Using the spin of an open shell in a 2-RDM bound: 7 electrons in 6 orbitals of the radical CCN(C)[O] with its C1–C2 bond stretched to 2.35 Å

The radical C₃H₈NO (SMILES CCN(C)[O], with its heavy atoms numbered from the left), with its C1–C2 bond stretched from 1.53 to 2.35 Å. Bond lengths in Å: N–O 1.28; C2–H9 1.09. We keep 7 electrons in 6 atom-centred combinations of ROHF/6-31G orbitals of the doublet, and freeze the other 34. They are 1 = sp(C2→H9), 2 = s(H9), 3 = sp(C1→C2), 4 = sp(C2→C1), 5 = p(N), 6 = p(O).

H = Σ h_pq E_pq + ½ Σ (pq|rs)(E_pq E_rs − δ_qr E_ps), where E_pq = a_p†a_q + b_p†b_q, and a and b annihilate up and down electrons. Our bounds are for this finite model, defined by these rounded integrals, with h_pq = h_qp, (pq|rs) = (qp|rs) = (rs|pq) and all others zero. Repulsion integrals under 2 were replaced by their mean field. All energies are in millihartree.
h11 = −2630, h22 = −2104, h33 = −1687, h44 = −2469, h55 = −2452, h66 = −2177, h12 = −422, h13 = −17, h14 = −72, h15 = −10, h16 = −4, h23 = −13, h24 = −2, h25 = 4, h26 = −10, h34 = −91, h35 = −3, h45 = 89, h46 = −5, h56 = −140
(11|11) = 807, (11|22) = 495, (11|33) = 254, (11|44) = 594, (11|55) = 311, (11|66) = 219, (22|22) = 822, (22|33) = 197, (22|44) = 356, (22|55) = 238, (22|66) = 209, (33|33) = 622, (33|44) = 317, (33|55) = 182, (33|66) = 144, (44|44) = 654, (44|55) = 306, (44|66) = 206, (55|55) = 704, (55|66) = 355, (66|66) = 801
(12|12) = 13, (14|14) = 60, (24|24) = 7, (34|34) = 9, (45|45) = 3, (56|56) = 3
(11|12) = 5, (11|13) = 3, (11|14) = 14, (11|15) = −5, (11|16) = 3, (11|23) = −3, (11|34) = −20, (11|45) = 4, (11|46) = −3, (22|12) = 24, (22|13) = 4, (22|14) = 5, (22|15) = −2, (22|16) = 2, (22|23) = −8, (22|24) = −30, (22|25) = −3, (22|34) = −6, (22|46) = −2, (33|12) = −2, (33|13) = −4, (33|14) = 19, (33|24) = 11, (33|34) = −6, (33|35) = −7, (33|45) = 5, (44|12) = −14, (44|14) = 27, (44|24) = 17, (44|34) = −7, (44|45) = 7, (55|12) = −3, (55|13) = 2, (55|14) = −15, (55|24) = 3, (55|25) = 2, (55|34) = −6, (55|35) = −5, (55|45) = 2, (66|12) = 2, (66|14) = −3, (66|24) = −2, (66|26) = −2, (66|34) = −2, (66|46) = 2, (66|56) = −8
(12|14) = 2, (12|24) = −4, (13|14) = −5, (14|34) = 3, (14|45) = 3

How cheaply can we narrow the window on the energy E of the lowest doublet, and how much comes from its spin alone? The variational 2-RDM (two-electron reduced density matrix) lower bound, or bootstrap, is a semidefinite program. Its unknowns are the one- and two-body moments (expectation values), and it minimizes ⟨H⟩ under conditions that the true state meets. The moments that it finds, the minimizer, need not be those of any state. They can be taken real, and averaged over spin rotations. For an open shell, averaging over rotations makes the program smaller but the bound weaker. We start with the sum rules ⟨N⟩ = 7, ⟨E_pq N⟩ = 7⟨E_pq⟩ and ⟨S²⟩ = ¾, and with ⟨O†O⟩ ≥ 0 for every O that removes two electrons (the P condition), adds two (Q) or moves one (G). Our plan from the start is to take the state with Sz = S in place of the average over rotations. In the first step we compare that with some cheap conditions, and then we set a target for the gap. At each later step we try further conditions, going on to larger ones, up to a limit, if none gains much. We shortlist them by their results, and from that list keep the cheapest that meets the target, or else the cheapest that gains at least half as much as the best.

For orbital 1, say, α1 = a1†a1, β1 = b1†b1, α1′ = 1 − α1, n1 = E11, q1 = n1 − 1, and S1 is its spin. A configuration lists the number of electrons in each orbital. The upper bound comes from a trial state, here the lowest doublet eigenvector, at −10519.620. Its main configurations, with their weights rounded down, are 111121 27.8%, 201121 12.8%, 111112 12.0%, 021121 7.0%, 201112 6.1%, 112021 4.8%. Numbers are computed in floating point unless they are called proved. Proved bounds are rounded outwards. Unproved energies and gains can be off by 1 in their last digit, as we round them so that they add up. Working uses the printed numbers, an expectation value given without working uses the unrounded moments, and a 0 may be a small number rounded.

Step 1. P, Q and G give −10524.366, which leaves a gap of 4.746. We show a few of the moments, rounded, in units of 10⁻⁵. We mostly pick ones that differ a lot from the trial state's, or that a test below depends on.
moment | meaning | trial state | minimizer
q1q4 | excess electrons in sp(C2→H9) times excess electrons in sp(C2→C1) | −1928 | −2577
S1·S2 | spin correlation of sp(C2→H9) and s(H9) | −43231 | −43567
S1·S4 | spin correlation of sp(C2→H9) and sp(C2→C1) | 1509 | 2712
S2·S6 | spin correlation of s(H9) and p(O) | 140 | 550
S3·S6 | spin correlation of sp(C1→C2) and p(O) | 5447 | 7442
S4·S6 | spin correlation of sp(C2→C1) and p(O) | −4753 | −6762
E45 | an electron from p(N) to sp(C2→C1) | −29316 | −31276
Against the trial state, the minimizer changes the terms of H that move no electrons by −3.30. Among the others, it saves most on moving an electron from p(N) to sp(C2→C1) (−4.08), then an electron from p(N) to p(O) (−1.81).

To find the numbered tests, we scan thousands of simple inequalities and equations at the minimizer, and pick a few that it breaks, favouring short ones with a large estimated gain.

(1) X = α1 + α2 + β6 − 1 takes integer values, so X(X − 1) ≥ 0.
⟨½X(X − 1)⟩ = ⟨1 − α1 − α2 − β6 + α1α2 + α1β6 + α2β6⟩ = 100000 − 56634 − 43404 − 64819 + 70 + 36985 + 27682 = −120, which is impossible. The trial state gives 84. Mixing in 120/204 ≈ 59% of the trial state would repair it, so alone it can close at most that much of the gap.

Erdahl's T2 condition is ⟨O†O + OO†⟩ ≥ 0 for any sum O of products of a creator followed by two annihilators. The three-body terms cancel.
(2) This tests the spins and occupations of sp(C2→H9), s(H9) and sp(C2→C1) with the T2 operators u = b1†a1a2 and v = b4†a2a4, writing (u,v) for ⟨u†v + vu†⟩.
(u,u) = ⟨α1β1′α2 + α1′β1α2′⟩ = ⟨β1 − α1β1 + α1α2 − β1α2⟩ = 56634 − 27575 + 70 − 29115 = 14
(v,v) = ⟨α2α4β4′ + α2′α4′β4⟩ = ⟨β4 + α2α4 − α2β4 − α4β4⟩ = 52417 + 22561 − 24456 − 16638 = 33884
(u,v) = ⟨a1†b4†b1a4⟩ = −1808
For O = 20u + v, (O,O) = 400(14) + 33884 + 40(−1808) = −32836, which is impossible. The trial state gives 22939.

T1 is like T2, but for products of three annihilators.
(3) This tests the spins and occupations of sp(C2→H9), s(H9) and sp(C2→C1) with the T1 operators u = a1a2b4 and v = a1b2a4.
(u,u) = ⟨α1α2β4 + α1′α2′β4′⟩ = ⟨1 − α1 − α2 − β4 + α1α2 + α1β4 + α2β4⟩ = 100000 − 56634 − 43404 − 52417 + 70 + 27977 + 24456 = 48
(v,v) = ⟨α1β2α4 + α1′β2′α4′⟩ = ⟨1 − α1 − β2 − α4 + α1β2 + α1α4 + β2α4⟩ = 100000 − 56634 − 43404 − 52417 + 29115 + 29785 + 24456 = 30901
(u,v) = ⟨−a2†b4†b2a4⟩ = −1895
For O = 17u + v, (O,O) = 289(48) + 30901 + 34(−1895) = −19657, which is impossible. The trial state gives 14591.

Braces limit O to some orbitals. Three sets in braces give the orbitals for each of O's three factors. Doublet or quartet limits O to that spin. We can ask that a few orbitals have a positive reduced density matrix, with only the electron numbers and spins that the other orbitals can complete. Its higher moments are new unknowns, shared with any other condition on those orbitals.
A condition's cost is its number of Lagrange multipliers: one for an equation or inequality, and r(r + 1)/2 for each spin block with r rows, which makes 2034 for P, Q and G. Its least eigenvalue is that of its matrix at the current minimizer, in the moments' units, with a row for each distinct product of operators. Its gain is the rise in the bound when we add it and solve again. A density matrix has a row for each allowed state. Higher moments are chosen to make the least eigenvalue as large as possible, even where kept conditions share them.
Instead of averaging over rotations, we can take the member |ψ⟩ of the multiplet with Sz = S. Its up and down moments are then separate unknowns, the sum rules say that N↑ − 4, N↓ − 3 and S₊ = Σ a_p†b_p annihilate it, and each block has one change in Sz instead of one spin.
To search for good orbitals for a type of condition, we estimate the gains of many choices, solve with up to three of the most promising, and list the best. Other candidates may just take the orbitals of a numbered test. In all we solve with 18 conditions, and list 10.
condition | cost | least eigenvalue | gain
(1) alone | 1 | – | 0.034
T1 on {1,2,4} | 37 | −128 | 0.242
T2 on {1,4}†{2}{1,4} | 46 | −89 | 0.284
(1) for every choice of orbitals | 60 | – | 0.034
density matrix of {1,2,4} | 104 | −20 | 0.697
T2 on {1,2,4} | 423 | −161 | 0.489
T1 on {1,4}{1,2,3}{2,3,4,5} | 480 | −292 | 1.311
T2 on {1,3,4,5}†{1,2}{1,3,4} | 1200 | −325 | 1.012
quartet T2 on {1,2,3,4}†{2,3,4,6}{1,3,4,5,6} | 1596 | −373 | 1.239
P, Q and G for Sz = S | 5772 | – | 2.487
Taking Sz = S gains most in this table, but we put a low cap on the others' cost. Adding all of T1 instead would gain 3.539 at a cost of 2695. As planned, we take Sz = S from now on, and the gap falls to 2.259. We set a target of 0.2.

Step 2. The unit is now 10⁻⁴.
moment | meaning | trial state | minimizer
α3 − β3 | spin density of sp(C1→C2) | 1577 | 1624
α6 − β6 | spin density of p(O) | 6840 | 6814
S1·S4 | spin correlation of sp(C2→H9) and sp(C2→C1) | 151 | 247
S2·S3 | spin correlation of s(H9) and sp(C1→C2) | 135 | 216
E45 | an electron from p(N) to sp(C2→C1) | −2932 | −2966

The negative eigenvalues of the whole T1 matrix, over spin orbitals, add up to −468 in those units, with most weight on products of the orbitals 124 (12%), 123 (8%), 134 (5%) and 234 (5%). Those of T2 add up to −2366, led by 4†12 (4%), 3†12 (4%), 1†12 (3%) and 2†12 (3%).

(4) This tests the spins and occupations of sp(C2→H9), s(H9) and sp(C2→C1) with the T1 operators u = b1b2a4 and v = a1b2b4.
(u,u) = ⟨β1β2α4 + β1′β2′α4′⟩ = ⟨1 − β1 − β2 − α4 + β1β2 + β1α4 + β2α4⟩ = 10000 − 5672 − 4330 − 4767 + 5 + 2551 + 2213 = 0
(v,v) = ⟨α1β2β4 + α1′β2′β4′⟩ = ⟨1 − α1 − β2 − β4 + α1β2 + α1β4 + β2β4⟩ = 10000 − 5662 − 4330 − 5665 + 2905 + 3056 + 2441 = 2745
(u,v) = ⟨−a1†b4†b1a4⟩ = 166
For O = 17u − v, (O,O) = 289(0) + 2745 − 34(166) = −2899, which is impossible. The trial state gives 1314.

Spin-resolved P, Q and G count only the part of O|ψ⟩ whose spin equals its Sz = M ≥ 0. With O′ = [S₊, O] and O″ = [S₊, O′], its squared norm is ⟨O†O⟩ − ⟨O′†O′⟩/(2M + 2) + ⟨O″†O″⟩/(2(2M + 2)(2M + 3)). The quadrupole sum rules say that all two-body operators of spin 2 have zero expectation in a doublet.
We solve with 14 conditions, and list 10.
condition | cost | least eigenvalue | gain
(4) with any coefficients | 3 | −10 | 0.129
T2 on {1,2} | 116 | 0.74 | 0.000
quadrupole sum rules | 120 | – | 0.103
density matrix of {1,2,4} | 218 | – | 0.754
spin-resolved P | 786 | −2.7 | 0.010
spin-resolved Q | 786 | −1.8 | 0.016
density matrices of {1,2,3}, {1,2,4}, {1,3,4} and {4,5,6} | 872 | – | 1.068
T2 on {1,3,4,5}†{1}{1,2,3} | 884 | −20 | 0.468
T1 on {1,4}{1,3,4}{1,2,3,5} | 1048 | −25 | 1.074
spin-resolved G | 3294 | −6.4 | 0.204
We keep the density matrix of {1,2,4}, and the gap falls to 1.505.

Step 3.
moment | meaning | trial state | minimizer
α3 − β3 | spin density of sp(C1→C2) | 1577 | 1611
α6 − β6 | spin density of p(O) | 6840 | 6814
S2·S4 | spin correlation of s(H9) and sp(C2→C1) | −160 | −189
S5·S6 | spin correlation of p(N) and p(O) | −200 | −215
E45 | an electron from p(N) to sp(C2→C1) | −2932 | −2970

The negative eigenvalues of T1 add up to −421, led by 124 (8%), 123 (7%), 234 (6%) and 345 (5%). Those of T2 add up to −1987, led by 3†12 (3%), 4†12 (3%), 2†12 (2%) and 4†13 (2%).

(5) This tests the amplitude for moving an electron from sp(C1→C2) to sp(C2→C1) with the T1 operators u = b3b5b6, v = b1b2b3 and w = b4b5b6.
(u,u) = ⟨β3β5β6 + β3′β5′β6′⟩ = ⟨β5′ − β3β5′ + β3β6 − β5′β6⟩ = 0
(v,v) = ⟨β1β2β3 + β1′β2′β3′⟩ = ⟨1 − β1 − β2 − β3 + β1β2 + β1β3 + β2β3⟩ = 5
(w,w) = ⟨β4β5β6 + β4′β5′β6′⟩ = ⟨β5′ − β4β5′ + β4β6 − β5′β6⟩ = 5
(u,v) = ⟨b1†b2†b6b5⟩ = −3
(u,w) = ⟨−b4†b3β5′ + b4†b3β6⟩ = −4
(v,w) = 0
For O = 3u + v + w, (O,O) = 9(0) + 5 + 5 + 6(−3) + 6(−4) + 2(0) = −32, which is impossible. The trial state gives 5.5.

We solve with 18 conditions, and list 12. From a long list like this one we also drop some at random, but never the best of all.
condition | cost | least eigenvalue | gain
T2 on {1,2} | 116 | 7.2 | 0.000
quadrupole sum rules | 120 | – | 0.125
density matrix of {1,2,3} | 218 | – | 0.140
T1 on {1,3}{2,4}{2,3,4} | 362 | −9.4 | 0.146
T1 on {1,5}{2,6}{3,4} | 672 | −7.9 | 0.085
spin-resolved Q | 786 | −4.6 | 0.015
spin-resolved P | 786 | −4.3 | 0.014
density matrices of {1,2,3}, {1,3,4}, {3,5,6} and {4,5,6} | 872 | – | 0.318
T1 on {2,4}{2,3,4}{1,3,4,5} | 1048 | −14 | 0.449
T1 on {1,2,3,4,5} | 2660 | −22 | 0.817
T2 on {1,2,3,4}†{1}{1,2,3,4,5} | 3028 | −10 | 0.175
spin-resolved G | 3294 | −11 | 0.181
We keep T1 on {2,4}{2,3,4}{1,3,4,5}, and the gap falls to 1.056.

Step 4.
moment | meaning | trial state | minimizer
α3 − β3 | spin density of sp(C1→C2) | 1577 | 1594
α6 − β6 | spin density of p(O) | 6840 | 6821
S1·S4 | spin correlation of sp(C2→H9) and sp(C2→C1) | 151 | 182
S2·S4 | spin correlation of s(H9) and sp(C2→C1) | −160 | −194
E45 | an electron from p(N) to sp(C2→C1) | −2932 | −2965
Against the trial state, the minimizer changes the terms of H that move no electrons by −1.20. Among the others, it saves most on moving an electron from p(N) to sp(C2→C1) (−0.70).

The negative eigenvalues of T1 add up to −306, led by 123 (6%), 125 (6%), 124 (6%) and 133 (5%). Those of T2 add up to −1561, led by 4†13 (3%), 3†24 (2%), 4†12 (2%) and 3†12 (2%).

We solve with 11 conditions, and list 8.
condition | cost | least eigenvalue | gain
quadrupole sum rules | 120 | – | 0.070
density matrix of {4,5,6} | 218 | – | 0.045
spin-resolved P | 786 | −4.0 | 0.005
spin-resolved Q | 786 | −2.3 | 0.012
T2 on {1,2,3,4,5,6}†{1,2}{1,2} | 972 | −7.8 | 0.020
T2 on {4,5,6} | 1422 | −2.4 | 0.010
T1 on {1,2,3,4,5} | 2660 | −19 | 0.368
spin-resolved G | 3294 | −6.9 | 0.113
We keep T1 on {1,2,3,4,5}, and the gap falls to 0.688.

Step 5. The unit is now 10⁻⁵.
moment | meaning | trial state | minimizer
α3 − β3 | spin density of sp(C1→C2) | 15769 | 15869
α6 − β6 | spin density of p(O) | 68404 | 68276
S2·S4 | spin correlation of s(H9) and sp(C2→C1) | −1596 | −1812
S2·S5 | spin correlation of s(H9) and p(N) | 136 | 241
E45 | an electron from p(N) to sp(C2→C1) | −29316 | −29540

The negative eigenvalues of T1 add up to −1712, led by 124 (7%), 123 (7%), 126 (6%) and 125 (5%). Those of T2 add up to −8945, led by 2†12 (2%), 1†12 (2%), 4†12 (2%) and 3†12 (2%).

(6) In a doublet, the spins of sp(C2→H9) and s(H9) are correlated equally along every axis, since S1·S2 − 3 S1z S2z has spin 2, which can't couple ½ to ½.
⟨S1·S2 − 3 S1z S2z⟩ = ⟨−½ α1α2 + ½ β1α2 + ½ α1β2 − a1†b2†b1a2 − ½ β1β2⟩ = −½(124) + ½(29112) + ½(28805) − 28855 − ½(100) = −8.5, which is impossible.

T2′ extends T2 by letting each of its two squares add its own single annihilators, on any of the same orbitals, to O.
We solve with 18 conditions, and list 12.
condition | cost | least eigenvalue | gain
quadrupole sum rules | 120 | – | 0.051
spin-resolved Q | 786 | −19 | 0.008
spin-resolved P | 786 | −35 | 0.005
T2 on {4,5,6} | 1422 | −5.8 | 0.001
T2′ on {4,5,6} | 1896 | −5.8 | 0.003
T1 on {1,3,4,5,6} | 2660 | −46 | 0.058
T2 on {1,2,3,4,6}†{3,5}{3,6} | 2790 | −11 | 0.003
spin-resolved G | 3294 | −54 | 0.079
T2 on {1,2,3,4}†{1,3,4}{2,3,4} | 7080 | −10 | 0.005
all of T1 | 8610 | −115 | 0.295
T2 on {1,2,3,4,5}†{1,2,3,4}{1,2,3,4} | 13140 | −44 | 0.077
T2′ on {2,3,4,5,6}†{2,3,4}{1,2,3,4} | 14736 | −85 | 0.178
We keep all of T1, and the gap falls to 0.393.

Step 6. The unit is now 10⁻⁴.
moment | meaning | trial state | minimizer
α3 − β3 | spin density of sp(C1→C2) | 1577 | 1589
α6 − β6 | spin density of p(O) | 6840 | 6830
S1·S6 | spin correlation of sp(C2→H9) and p(O) | −15 | −22
S2·S4 | spin correlation of s(H9) and sp(C2→C1) | −160 | −170
E45 | an electron from p(N) to sp(C2→C1) | −2932 | −2942

The negative eigenvalues of T2 add up to −219, led by 2†12 (4%), 1†12 (3%), 4†33 (3%) and 3†34 (3%).

We solve with 12 conditions, and list 10.
condition | cost | least eigenvalue | gain
quadrupole sum rules | 120 | – | 0.023
density matrix of {4,5,6} | 218 | – | 0.008
spin-resolved P | 786 | −0.06 | 0.000
spin-resolved Q | 786 | −1.0 | 0.007
density matrices of {1,2,3}, {1,2,5}, {1,2,6} and {4,5,6} | 872 | – | 0.011
T2 on {4,5,6} | 1422 | −0.13 | 0.000
spin-resolved G | 3294 | −1.6 | 0.027
T2′ on {2,3,4,5,6}†{2,3,4}{1,2,3,4} | 14736 | −3.1 | 0.067
T2 on {3,4,5,6}†{3,4,5}{1,3,4,5,6} | 15852 | −1.3 | 0.014
T2 on {1,2,3,4,5,6}†{1,3,4,5}{1,3,4,5,6} | 45480 | −4.3 | 0.153
We keep T2 on {1,2,3,4,5,6}†{1,3,4,5}{1,3,4,5,6}, and the gap falls to 0.240.

We stop here, at our limit of six steps.

The bound falls short of the target. All three spin-resolved conditions and the quadrupole sum rules, in place of our additions, would leave 1.940. Leaving out each addition in turn would lose 0.001, 0.000, 0.000, 0.106 and 0.153. For comparison, P, Q and G for Sz = S would leave 0.398 with all of T1 at a cost of 8610, or 0.028 with all of T2′ at a cost of 109632.

For the conditions that we kept, the Lagrange multipliers write H as a constant plus terms with nonnegative expectation values (a sum-of-squares certificate, too long to print). Rounding them and the trial state, checking in exact arithmetic and rounding the result outwards proves −10519.861 ≤ E ≤ −10519.620.
Evaluating the certificate in the trial state shows where the remaining gap is, rounded so as to add up: 0.003 in P, 0.008 in Q, 0.069 in G, 0.002 in the density matrix of {1,2,4}, 0.050 in all of T1 and 0.108 in T2 on {1,2,3,4,5,6}†{1,3,4,5}{1,3,4,5,6}. The other conditions have under 0.001 each.